Ground-state bootstrap of two coupled Kerr oscillators with two-photon driving

Bosonic modes a and b have, with no cut-off on the number of quanta,
  H = a†²a² − a†a + 0.25(a†² + a²) + b†²b² − b†b + 0.25(b†² + b²) + (a†b + b†a).
Bound its lowest eigenvalue E₀ on both sides.

Bounds, including derived ones, are rounded outwards (lower ones down, upper ones up). Widths and growth factors come from the printed numbers, and keep two significant digits.

Means are taken in a ground state, averaged over (a, b) → (−a, −b), (a, b) → (b, a) and complex conjugation, so they are real. The equations of motion are
  [a, H] = 2a†a² + 0.5a† − a + b
  [b, H] = 2b†b² + a + 0.5b† − b
Stationarity, ⟨[O, H]⟩ = 0, gives
  O = a²: 4⟨a†a³⟩ + ⟨a†a⟩ + 2⟨ab⟩ + 0.5 = 0
  O = ab: 2⟨a†a²b⟩ + 2⟨b†ab²⟩ + ⟨a²⟩ − 2⟨ab⟩ + ⟨b†a⟩ + ⟨b²⟩ = 0
  O = b²: 4⟨b†b³⟩ + 2⟨ab⟩ + ⟨b†b⟩ + 0.5 = 0
No operator lowers the ground energy, so ⟨O†[H, O]⟩ ≥ 0:
  O = a: −2⟨a†²a²⟩ − 0.5⟨a²⟩ + ⟨a†a⟩ − ⟨b†a⟩ ≥ 0
  O = a†: 2⟨a†²a²⟩ + 0.5⟨a²⟩ + 3⟨a†a⟩ + ⟨b†a⟩ − 1 ≥ 0
  O = a†a: −⟨a²⟩ − ⟨b†a⟩ ≥ 0
  O = a†b: 2⟨a†²b†a²b⟩ − 2⟨a†b†²ab²⟩ − ⟨a†b†a²⟩ + 0.5⟨b†a²b⟩ − 0.5⟨a†ab²⟩ + 4⟨a†b†ab⟩ + ⟨b†²ab⟩ − 2⟨b†²b²⟩ − ⟨b†a⟩ − 0.5⟨b²⟩ ≥ 0

For a short certificate, H equals −4.65 + v†Gv, where the positive pivots of G's Gaussian elimination show that it is a sum of squares:
  v = (b², a², b†b, b†a, a†b, a†a, 1), G = [0.119, 0.107, 0, 0, 0, 0, 0.25; 0.107, 0.119, 0, 0, 0, 0, 0.25; 0, 0, 0.881, 0.306, −0.306, −0.232, −1.0565; 0, 0, 0.306, 0.232, −0.107, −0.306, 0.194; 0, 0, −0.306, −0.107, 0.232, 0.306, 0.194; 0, 0, −0.232, −0.306, 0.306, 0.881, −1.0565; 0.25, 0.25, −1.0565, 0.194, 0.194, −1.0565, 4.65], pivots ≈ 0.12, 0.023, 0.88, 0.13, 0.13, 0.016, 0.055
So E₀ ≥ −4.65.

By themselves, squares O†O with O above degree 2 add nothing, since their leading terms can't cancel. They count in the rows that impose both ⟨O†O⟩ ≥ 0 and ⟨O†[H, O]⟩ ≥ 0. The table has the least and greatest ⟨H⟩ that the constraints allow, for all O up to a degree, from exactly checked semidefinite duals. The width between them is relative to 0.835, the best upper bound's gain over the best coherent state, whose energy is about −3.125.

constraints | free moments | lower | upper | width | seconds
squares only | 15 | −4.103 | none | — | 0.05
both, degree 2 | 21 | −4.070 | −0.746 | 4.0 | 0.1
both, degree 3 | 44 | −4.005 | −3.449 | 0.67 | 0.4
both, degree 4 | 78 | −3.96015196 | −3.868 | 0.11 | 2
both, degree 5 | 125 | −3.960151833 | −3.960151831 | 2.4×10⁻⁹ | 15

A trial state with 30 oscillator states a mode gives E₀ ≤ −3.960151832. With constraints left out at degree 4, each bound's distance from the opposite end of the best interval, [−3.960151833, −3.960151832], grows by the factor in brackets:

restriction | lower | upper
O above degree 2 only annihilates | −4.032 (×5.6×10⁵) | −1.154 (×30)
O above degree 2 has at most one creation operator | −3.9682 (×63000) | −3.206 (×8.2)
no O above degree 2 mixes modes | −3.995 (×2.7×10⁵) | −2.337 (×18)
⟨O†[H, O]⟩ ≥ 0 only to degree 3, stationarity kept | −3.96015197 (×1.1) | −3.804 (×1.7)
⟨O†O⟩ only to degree 3 | −3.987 (×2.1×10⁵) | −3.778 (×2.0)

With ⟨H⟩ at most the trial state's energy, the constraints bound other means, beside uncertified values.

mean of | certified at degree 4 | an optimum with squares only
a†a | [1.55477, 1.55478] | 1.52
a†²a² | [1.47486, 1.47487] | 1.36
a†² + a² | [−1.77775, −1.77774] | −1.86
a†b + b†a | [−2.91147, −2.91146] | −2.85
a†b† + ab | [2.09076, 2.09077] | 2.20
a†b†ab | [2.14795, 2.14796] | 2.06

The best coherent state, rounded to a = −1.1i and b = 1.1i, gives E₀ ≤ −3.121. On the Fock states |0, 3⟩, |1, 2⟩, |2, 1⟩, |2, 3⟩, |3, 2⟩,
  H = [3, √3, 0, 0.25√2, 0; √3, −1, 2, 0, 0.25√6; 0, 2, −1, 0.25√6, 0; 0.25√2, 0, 0.25√6, 3, 3; 0, 0.25√6, 0, 3, 3],
and the vector (−0.28, 1, −0.89, 0.19, −0.18) gives E₀ ≤ −3.37. The ratio ⟨a†²a²⟩/⟨a†a⟩² is in [0.6101, 0.6102], so the number distribution is narrower than Poisson's. The covariance of a†a and b†b is negative, in [−0.26940, −0.26934].